Size consistency of a 2-RDM bound: two C–S π bonds of carbon disulfide with its C–S3 bond stretched to 2.65 Å, far from one empty orbital and two lone pairs of the singlet N[C]S with its N–C bond stretched to 1.80 Å

A. Carbon disulfide (CS₂, SMILES S=C=S, with its heavy atoms numbered from the left), with its C–S3 bond stretched from 1.55 to 2.65 Å. It lies along z. Bond lengths in Å: S1–C 1.55. We keep 4 electrons in 4 atom-centred combinations of RHF/6-31G orbitals, and freeze the other 34. They are 1 = px(S1), 2 = px(C), 3 = py(S1), 4 = py(C).

B. The singlet CH₃NS (SMILES N[C]S), with its N–C bond stretched from 1.31 to 1.80 Å. We keep 4 electrons in 3 localized RHF/cc-pVDZ orbitals, and freeze the other 28. Filled in the mean field: 5 = p(N), 6 = sp(C). Empty: 7 = p(C).

H = Σ h_pq E_pq + ½ Σ (pq|rs)(E_pq E_rs − δ_qr E_ps), where E_pq = a_p†a_q + b_p†b_q, and a and b annihilate up and down electrons. Our bounds are for this finite model, defined by these rounded integrals, with h_pq = h_qp, (pq|rs) = (qp|rs) = (rs|pq) and all others zero. All energies are in millihartree.
h11 = −1618, h22 = −1369, h33 = −1618, h44 = −1369, h55 = −1507, h66 = −1680, h77 = −1364, h12 = −120, h34 = −120, h57 = −10
(11|11) = 493, (11|22) = 286, (11|33) = 437, (11|44) = 279, (22|22) = 624, (22|33) = 279, (22|44) = 559, (33|33) = 493, (33|44) = 286, (44|44) = 624, (55|55) = 600, (55|66) = 259, (55|77) = 295, (66|66) = 647, (66|77) = 513, (77|77) = 531
(12|12) = 4, (13|13) = 28, (14|14) = 1, (23|23) = 1, (24|24) = 32, (34|34) = 4, (56|56) = 4, (57|57) = 38, (67|67) = 77
(11|12) = −1, (11|34) = −1, (22|12) = −7, (22|34) = −6, (33|12) = −1, (33|34) = −1, (44|12) = −6, (44|34) = −7, (55|57) = −87, (66|57) = 56, (77|57) = 52
(12|34) = 2, (13|24) = 3, (14|23) = 1, (56|67) = 16

A and B are so far apart that they don't interact, but we treat them as one system, with one electron removed, so N = 7. Does the error of a lower bound add over the two, and how cheaply can we bound the energy E of the lowest doublet to within 0.3, using no density matrix that covers a whole molecule? The variational 2-RDM (two-electron reduced density matrix) lower bound, or bootstrap, is a semidefinite program. Its unknowns are the one- and two-body moments (expectation values), and it minimizes ⟨H⟩ under conditions that the true state meets. The moments that it finds, the minimizer, need not be those of any state. They can be taken real, and averaged over spin rotations, the changes of orbitals' signs that leave H unchanged and a common phase of A's orbitals. For an open shell, averaging over rotations makes the program smaller but the bound weaker. We start with the sum rules ⟨N⟩ = 7, ⟨E_pq N⟩ = 7⟨E_pq⟩ and ⟨S²⟩ = ¾, and with ⟨O†O⟩ ≥ 0 for every O that removes two electrons (the P condition), adds two (Q) or moves one (G). At each step we try further conditions, going on to larger ones, up to a limit, if none gains much. We shortlist them by their results, and from that list keep the cheapest that meets the target, or else the cheapest that gains at least three quarters as much as the best.

For orbital 1, say, α1 = a1†a1, β1 = b1†b1, α1′ = 1 − α1, n1 = E11, m1 = 2 − n1, q1 = n1 − 1, S1 is its spin, and z1, s1 and d1 project on zero, single and double occupation. A configuration lists the number of electrons in each orbital. The upper bound comes from a trial state, here the lowest doublet eigenvector, at −8093.797. Its main configurations, with their weights rounded down, are 1120120 27.5%, 2011120 27.5%, 1111120 21.8%, 2020120 9.9%, 0220120 3.3%, 2002120 3.3%. Numbers are computed in floating point unless they are called proved. Proved bounds are rounded outwards. Unproved energies and gains can be off by 1 in their last digit, as we round them so that they add up. Working uses the printed numbers, an expectation value given without working uses the unrounded moments, and a 0 may be a small number rounded.

The best way to share the electrons is A with 4 electrons and spin 0, at −4363.6002, and B with 3 electrons and spin ½, at −3730.1964. On each alone, P, Q and G leave gaps of 2.043 and 0.253, which add up to 2.296. H has no terms that link A and B, so equally good minimizers can differ in the moments that do, and a difference or violation there may cost no energy.

Step 1. P, Q and G give −8108.504, which leaves a gap of 14.707. We show a few of the moments, rounded, in units of 10⁻³. We mostly pick ones that differ a lot from the trial state's, or that a test below depends on.
moment | meaning | trial state | minimizer
q5 | excess electrons in p(N) of B | −19 | 170
s1 | px(S1) of A singly occupied | 526 | 581
s5 | p(N) of B singly occupied | 977 | 787
q1q3 | excess electrons in px(S1) of A times excess electrons in py(S1) of A | 34 | −19
q5n7 | excess electrons in p(N) of B times electrons in p(C) of B | −19 | −75
E75² | a pair from p(N) of B to p(C) of B | 0 | −116
E76² | a pair from sp(C) of B to p(C) of B | −270 | −337
Against the trial state, the minimizer changes the terms of H that move no electrons by −27.82. Among the others, it saves most on moving a pair from sp(C) of B to p(C) of B (−5.18), then a pair from p(N) of B to p(C) of B (−4.39), then an electron from p(N) of B to p(C) of B (−3.40).

From the trial state to the minimizer, A's mean number of electrons goes 4.0000 → 3.8237, its variance 0.0000 → 0.0170 and its squared spin 0.0000 → 0.1556. A's energy changes by +64.628, and B's by −79.335.

At each step we separately build a bound on each molecule's own energy, and may reserve a numbered test for one of them, even if other kinds of test promise more. To find the other numbered tests, we scan thousands of simple inequalities at the minimizer, and pick a few that it breaks, favouring short ones with a large estimated gain.

(1) X = q5 + n7 − m6, the electrons in molecule B less 3, takes integer values, so X² ≥ X.
⟨X⟩ = ⟨q5 + n7 − m6⟩ = 170 + 104 − 98 = 176
⟨X²⟩ = ⟨1 + m6 + n7 − s5 + 2 z6 + 2 d7 − 2 q5m6 + 2 q5n7 − 2 m6n7⟩ = 1000 + 98 + 104 − 787 + 2(32) + 2(47) − 2(52) + 2(−75) − 2(135) = 49
⟨½X(X − 1)⟩ = ½(49) − ½(176) = −63.5, which is impossible. The trial state gives 0.

(2) X = α5 + β5 + α7 + β7 − α6′ − 1 takes integer values, so X(X − 1) ≥ 0.
⟨½X(X − 1)⟩ = ⟨1 − α5 − β5 + 2 α6′ − α7 − β7 + α5β5 − α5α6′ − β5α6′ + α5α7 + β5α7 + α5β7 + β5β7 − α6′α7 − α6′β7 + α7β7⟩ = 1000 − 585 − 585 + 2(49) − 52 − 52 + 192 − 41 − 34 + 0 + 14 + 14 + 0 − 33 − 35 + 47 = −52, which is impossible. The trial state gives 0.

(3) Let F be the part of H on molecule A.
Diagonalizing it for each number of electrons and spin that can occur there, and rounding down to eighths, shows that F is at least: (0, 0) 0, (1, ½) −1666.5, (2, 0) −2927.875, (2, 1) −2964.625, (3, ½) −3842.625, (3, 3/2) −3675.75, (4, 0) −4363.625, (4, 1) −4183.375, (4, 2) −3918, (5, ½) −4290, (5, 3/2) −4075.125, (6, 0) −3788.375, (6, 1) −3842.125, (7, ½) −2847, (8, 0) −1350.
With X = n1 + n2 + n3 + n4 − 4, it follows that F ≥ L = −4363.625 − 521 X. This is a subsystem constraint.
As plain numbers, the minimizer has ⟨F⟩ = −4298.97 and ⟨X⟩ = −0.1763, so ⟨F − L⟩ = −4298.97 + 4363.625 + 521(−0.1763) ≈ −27.2, which is impossible. The trial state gives 0.02.

Erdahl's T1 condition is ⟨O†O + OO†⟩ ≥ 0 for any sum O of products of three annihilators. The three-body terms cancel. T2 is like T1, but for products of a creator followed by two annihilators. T2′ extends T2 by letting each of its two squares add its own single annihilators, on any of the same orbitals, to O. Braces limit O to some orbitals. Three sets in braces give the orbitals for each of O's three factors. Doublet or quartet limits O to that spin.
A condition's cost is its number of Lagrange multipliers: one for an equation or inequality, and r(r + 1)/2 for each spin block with r rows, which makes 3724 for P, Q and G. Its least eigenvalue is that of its matrix at the current minimizer, in the moments' units, with a row for each distinct product of operators. Its gain is the rise in the bound when we add it and solve again.
We usually include T1 or T2 on one whole molecule, drawn at random. To search for good orbitals for another condition, we estimate the gains of many choices, solve with up to three of the most promising, and list the best. Other candidates may just take the orbitals of a numbered test. In all we solve with 17 conditions, and list 10.
condition | cost | least eigenvalue | gain
(1) alone | 1 | – | 11.756
(3) alone | 1 | – | 13.621
T1 on {7}{5,6}{5,7} | 16 | −26 | 9.845
(1) for every choice of orbitals | 35 | – | 11.756
doublet T2 on {1,2}†{3,4}{3,4} | 36 | −2.0 | 0.063
quartet T2 on {5,6,7} | 45 | −16 | 1.189
T2′ on {5,7} | 81 | −15 | 1.273
(2) for every choice of orbitals | 105 | – | 9.856
T1 on {1,5,6,7} | 220 | −26 | 9.916
T2 on {1,2,3,4} | 2380 | −10 | 1.702
We keep (3) alone, and the gap falls to 1.086.

Step 2. The unit is now 10⁻⁴.
moment | meaning | trial state | minimizer
d7 | p(C) of B doubly occupied | 190 | 239
s5 | p(N) of B singly occupied | 9774 | 9449
q5m6 | excess electrons in p(N) of B times holes in sp(C) of B | 40 | 154
S5·S7 | spin correlation of p(N) of B and p(C) of B | 0 | −263
E75 | an electron from p(N) of B to p(C) of B | −1346 | −1117

A's mean number of electrons goes 4.0000 → 3.9878, its variance 0.0000 → 0.0040 and its squared spin 0.0000 → 0.0165. A's energy changes by +6.309, and B's by −7.395.

(4) The spin of p(N) of B can couple to p(C) of B only while that holds one electron, and S5·S7 is −¾ in a singlet and ¼ in a triplet. So S5·S7 ≥ −¾ s7.
⟨¾ s7 + S5·S7⟩ = ¾(135) + (−263) ≈ −162, which is impossible. The trial state gives 170. Mixing in 162/332 ≈ 49% of the trial state would repair it, so alone it can close at most that much of the gap.

(5) X = α5 + α7 − α6′ takes integer values, so X(X − 1) ≥ 0.
⟨½X(X − 1)⟩ = ⟨α6′ − α5α6′ + α5α7 − α6′α7⟩ = 271 − 188 + 0 − 222 = −139, which is impossible. The trial state gives 0.

The Brillouin conditions are ⟨[H, E_pq]⟩ = 0, which holds in any eigenstate.
We solve with 15 conditions, and list 10.
condition | cost | least eigenvalue | gain
(4) alone | 1 | – | 0.251
(5) alone | 1 | – | 0.574
T1 on {5}{6}{7} | 4 | −139 | 0.968
doublet T2 on {7}†{6}{5,7} | 10 | −9.3 | 0.127
Brillouin conditions | 21 | – | 0.000
(1) for every choice of orbitals | 35 | – | 0.268
(5) for every choice of orbitals | 35 | – | 0.574
T1 on {5,6,7} | 37 | −139 | 1.061
quartet T2 on {5,6,7} | 45 | −229 | 0.809
quartet T1 on {1,2,3,5,6,7} | 210 | −139 | 0.574
We keep T1 on {5}{6}{7}, and the gap falls to 0.118.

We can ask that a few orbitals have a positive reduced density matrix, with only the electron numbers and spins that the other orbitals can complete. Its higher moments are new unknowns, shared with any other condition on those orbitals.
In place of our additions, the density matrices of {1,2,3,4} and {5,6,7} would treat each molecule exactly, cost 1048 and leave 0.000. Since H conserves A's number of electrons, we could also fix it with further sum rules, and take the least of the bounds for all possible numbers. For those nearest the trial state's, P, Q and G alone then give −7959.668 for 3, −8096.241 for 4 and −7230.049 for 5.

Our two additions cost 5, and meet the target. Leaving out each addition in turn would lose 9.197 and 0.968. For comparison, P, Q and G would leave 2.479 with all of T1 at a cost of 6958, or 7.723 with all of T2′ at a cost of 74781.

For the member of the multiplet with Sz = S, which S₊ annihilates, instead of the average over rotations, P, Q and G alone would cost 10675 and leave an energy gap of 8.239.

For the conditions that we kept, the Lagrange multipliers write H as a constant plus terms with nonnegative expectation values (a sum-of-squares certificate, too long to print). Rounding them and the trial state, checking in exact arithmetic and rounding the result outwards proves −8093.915 ≤ E ≤ −8093.796.
Evaluating the certificate in the trial state shows where the remaining gap is, rounded so as to add up: 0.019 in P, 0.011 in Q, 0.063 in G and 0.025 in (3). The other condition has under 0.001.